A moment hierarchy for spins 1 on a gyroelongated pentagonal cupola

All 25 sites have spin s = 1. H = Σ J Sᵢ·Sⱼ over 55 bonds:
J = 1 on the path 1–2–…–20, the path 21–22–…–25, 1–10, 1–11, 1–12, 1–21, 2–12, 2–13, 2–21, 3–13, 3–14, 3–22, 4–14, 4–15, 4–22, 5–15, 5–16, 5–23, 6–16, 6–17, 6–23, 7–17, 7–18, 7–24, 8–18, 8–19, 8–24, 9–19, 9–20, 9–25, 10–20, 10–25, 11–20, 21–25
It has 8.5×10¹¹ states and 10 site symmetries. Enclose its ground-state energy E₀.

Bounds are rounded outwards (lower ones down, upper ones up). Gaps and percentages come from the printed bounds.

Luttinger–Tisza. As a matrix, J + diag(μ) ⪰ 0 for μ = 2.44 on {1…10}, 1.85 on {11,13,15,17,19}, 2.46 on {12,14,16,18,20} and 2.9 on {21…25}. Then H + ½Σ μSᵢ² is a sum of squares, and E₀ ≥ −½Σ μ s(s+1) = −½(10×2.44×2 + 5×1.85×2 + 5×2.46×2 + 5×2.9×2) ≥ −60.450. With s² instead, unentangled states have ⟨H⟩ ≥ −30.225.

Or split H into solvable pieces and their symmetry images, and add up the minima. S(A) sums the spins on the sites A:
  0.5 S₂₁·S(1,2,22,25) ≥ −0.5×1×(4 + 1) = −2.5 [5 images]
  0.5 S₁·S(2,10,21) ≥ −0.5×1×(3 + 1) = −2 [10 images]
  0.5 S(1,11,12)² ≥ 0 [10 images]
Pairs in several pieces get their full J: 2×0.5 = 1 on 1–2, 1–10, 1–21, 21–22 (and pairs equivalent by symmetry). Subtract the squares' s(s+1) terms, 15×2 = 30. So E₀ ≥ −5×2.5 − 10×2 − 30 = −62.5. Luttinger–Tisza's optimum would make 0.5 S₂₁·S(1,2,22,25) ≈ −2.89, below its minimum.

Singlets on 1–21, 2–12, 3–22, 4–15, 5–23, 6–16, 7–24, 8–19, 9–25, 10–20, 13–14, 17–18 give E₀ ≤ −12×2 = −24.

Matrix-product states of spin 0 keeping 10, 30, 100 and 300 multiplets (38 s) certify E₀ ≤ −37.420, −39.618, −40.313 and −40.424. From below, minimize ⟨H⟩ over moments that obey ⟨O†O⟩ ≥ 0 for O in a growing span of operators, and two commutator conditions that any ground state meets. Quadratics are Sᵢ·Sⱼ, Sᵢ×Sⱼ and the symmetric traceless tensors SᵢᵃSⱼᵇ (also with i = j). Gaps are relative to the best trial energy, −40.424:
  the identity and the 25 spins, which is Luttinger–Tisza with the best μ (37 moments, <0.1 s): E₀ ≥ −60.245, gap 49%
  + quadratics on the 55 bonds (631 moments, 0.3 s): E₀ ≥ −43.549, gap 7.7%
  + ⟨[H, Sᵢ·Sⱼ×Sₖ]⟩ = 0 on connected sites, where it needs no new moments (631 moments, 0.4 s): no gain at this precision
  + ⟨[O†, [H, O]]⟩ ≥ 0 on bonds (637 moments, 0.9 s): no gain at this precision
So −1.7420 ≤ E₀/25 ≤ −1.6169. Entanglement gains at least −30.225 + 40.424 = 10.199, and the enclosure's width, 3.125, is 31% of that.

The quadratics gain 16.696 in reaching −43.549. That bound falls to −46.204 (16% of the gain lost) without Sᵢ·Sⱼ, falls to −57.433 (83% of the gain lost) without Sᵢ×Sⱼ and barely changes without the tensors.

Uncertified mean ⟨Sᵢ·Sⱼ⟩ in the last relaxation (trial state in brackets), for 80 of the 300 pairs:
  distance 1: −0.350 (0.064) on 5 pairs like 1–2, −1.256 (−1.369) on 5 pairs like 1–10, −0.382 (−0.280) on 10 pairs like 1–11, −0.638 (−0.666) on 10 pairs like 1–12, −0.874 (−0.918) on 10 pairs like 1–21, −1.109 (−1.024) on 10 pairs like 11–12, −1.096 (−1.005) on 5 pairs like 21–22
  distance 2: −0.093 (−0.195) on 10 pairs like 1–3
  distance 3: 0.016 (−0.013) on 5 pairs like 1–4
  distance 4: −0.206 (−0.014) on 10 pairs like 1–5
The pieces' gap of 55% arises as the trial state's unrounded correlations give 0.5 S₂₁·S(1,2,22,25) ≈ −1.92 against −2.5, 0.5 S₁·S(2,10,21) ≈ −1.11 against −2 and 0.5 S(1,11,12)² ≈ 1.0 against 0.

With ⟨H⟩ at most the trial energy, quadratics and commutators certify that in any ground state ⟨Sᵢ·Sⱼ⟩, averaged over the 5 pairs like 1–2, is in [−1.568, 0.93], which leaves its sign open. Likewise S(S+1) ≤ 61.9, so the total spin is at most 7.